Bosons with density-assisted hopping on the rhombic chain at filling 1

Each site of the infinite rhombic chain (each hub A is linked to the next through two B sites in parallel) holds any number of bosons, n = b†b. An A site (1/3 of all) has 4 neighbours, and a B site has 2 neighbours.
H = −Σ_⟨ij⟩ K_ij + Σ u_i, with K_ij = b_i†b_j + 0.1b_i†(n_i + n_j)b_j + h.c. and u = 3n(n − 1).
Bound e, the lowest energy per site at mean density ⟨n⟩ = 1.

Bounds and percentage ranges are rounded outwards (lower ends down, upper ends up). Gaps and other percentages come from the printed numbers.

Anderson's bound writes H as a sum of overlapping cluster Hamiltonians h, each at least its lowest level. A chemical potential handles the density: replacing u by v = u − 1.3n shifts e by −1.3. Each h conserves N = Σ n, so small N can be diagonalized (levels at or near the minimum are rounded down, to certified floors). For the tail of large N, h is bounded by a sum of one-site floors, since K_ij ≤ κ_i + κ_j with κ = 0.9n + 0.2n².
A bond, from A to B, has h = −K₁₂ + ¼v₁ + ½v₂. On |0, 2⟩, |1, 1⟩, |2, 0⟩ it is [1.7, −1.1√2, 0; −1.1√2, −0.975, −1.1√2; 0, −1.1√2, 0.85]. For N = 0…4 the lowest levels are 0, −1.501, −2.3347, −2.32, −1.516. For whole n the floor is 0.55n² − 1.975n ≥ n − 3.975 on A and 1.3n² − 3.05n ≥ n − 2.9 on B, so h ≥ N − 6.875, which is at least −1.875 from N = 5 on. So e ≥ 1.3 + 4/3 × (−2.3347) ≥ −1.813.

For the star of bonds around an A site, let h be u − 0.1n at the centre, plus the mean of 2u − 0.2n − 4K over its 4 neighbours. For N = 0…9 the lowest levels are 0, −2.075, −3.403, −4.296, −4.7781, −4.7788, −4.152, −2.924, −1.141, 1.187. For whole n the floor is 2.2n² − 6.7n ≥ 1.8n − 8.2 on the centre and 1.3n² − 2.45n ≥ 1.8n − 3.3 on each of 4 tips, so h ≥ 1.8N − 21.4, which is at least −3.4 from N = 10 on. The stars add up to H with u replaced by u − 0.1n, so e ≥ 0.1 + 1/3 × (−4.7788) ≥ −1.493.

Trial states bound e from above. The best Gutzwiller product of one-site states that was found has probabilities P(0), P(1), … ≈ 0.171, 0.546, 0.247, 0.034, 0.002, <0.001, … with |⟨b⟩| = 1.00 on A, and 0.230, 0.624, 0.138, 0.008, <0.001, … with |⟨b⟩| = 0.85 on B. From its unrounded amplitudes, on-site energy 1.3761 and hopping −2.6248 give e ≤ −1.248. Products of clusters of 2 and 1 sites, holding 1/4 of the bonds, give −1.267. Matrix-product states of bond dimension 2, 4, 8 and 12 give −1.341, −1.370, −1.376 and −1.377.

In the table, a cluster's bonds first have equal weights within a class, each with its share of its ends. Then each u, n and bond gets its own weight. The chemical potential is optimized for every entry. Sectors up to the listed N (lower for a row's smaller clusters) are certified one by one, on symmetric states, which hold the lowest level by Perron–Frobenius. A double star is a bond and every bond that touches it. 'With all neighbours' adds every adjacent site, and all bonds among them. A ball of radius 2 has the sites within two steps of one, and their bonds. An asterisk means that the tail's floor is reached, so a higher N could do better. Gaps from the reweighted bounds to −1.377 are relative to T = 2.62, the size of the hopping energy in the matrix-product state.
clusters | sites | N ≤ | states in the largest sector | e ≥ (equal) | e ≥ (reweighted) | gap | seconds
bonds | 2 | 24 | 25 | −1.812 | −1.812 | 17% | 0.08
4-rings | 4 | 10 | 91 | −1.528 | −1.528 | 5.8% | 0.08
stars | 5, 3 | 13 | 194 | −1.537 | −1.493 | 4.4% | 0.3
double stars | 6 | 23 | 21436 | −1.480 | −1.458* | 3.1% | 11
bonds with all neighbours | 6 | 18 | 10516 | −1.472 | −1.457 | 3.1% | 5
4-rings with all neighbours | 8 | 19 | 62701 | −1.435 | −1.424 | 1.8% | 25
balls of radius 2 | 7, 8 | 19 | 62701 | −1.446 | −1.425 | 1.8% | 32

Once averaged over the lattice's symmetries, a state has the same ⟨n⟩, ⟨u⟩ and ⟨K⟩ throughout each class, and reweighting exploits that. The optimum of the equally weighted 4-rings with all neighbours has these uncertified averages:
part | averages | its best share of the class's u or K
α: 2 A sites of degree 4 | ⟨n⟩ = 1.14, ⟨u⟩ = 1.94 | 1.00
β: 2 B sites of degree 2 | ⟨n⟩ = 0.91, ⟨u⟩ = 0.80 | 0.70
γ: 4 B sites of degree 1 | ⟨n⟩ = 0.95, ⟨u⟩ = 0.83 | 0.30
4 bonds α–β | ⟨K⟩ = 1.93 | 0.67
4 bonds α–γ | ⟨K⟩ = 2.01 | 0.33
After reweighting, ⟨u⟩ = 1.96 on A sites, ⟨u⟩ = 0.83 on B sites and ⟨K⟩ = 1.97 on bonds. Leaving the weights of n, of u or of the bonds unoptimized gives −1.429, −1.433 or −1.433. With all weights free, also making equivalent sites agree on every P(n) up to n = 4 adds nothing visible. At the reweighted optimum (−1.424) the 8-site cluster has N = 7 and 8 with weights 0.14 and 0.86. Thus −1.424 ≤ e ≤ −1.377, and the Gutzwiller bound is too high by 4.9% to 6.8% of T.

With the hopping scaled by s, using reweighted stars:
s | e ≥ | Gutzwiller e ≤ | its largest |⟨b⟩|
1/4 | −0.085 | 0.000 | 0
1/2 | −0.386 | −0.151 | 0.78
3/4 | −0.877 | −0.633 | 0.93
5/4 | −2.181 | −1.933 | 1.04
As e is concave in s, the true hopping energy at s = 1 is at least (−2.181 + 1.377)/0.25 = −3.216 and at most (−1.377 + 0.877)/0.25 = −2.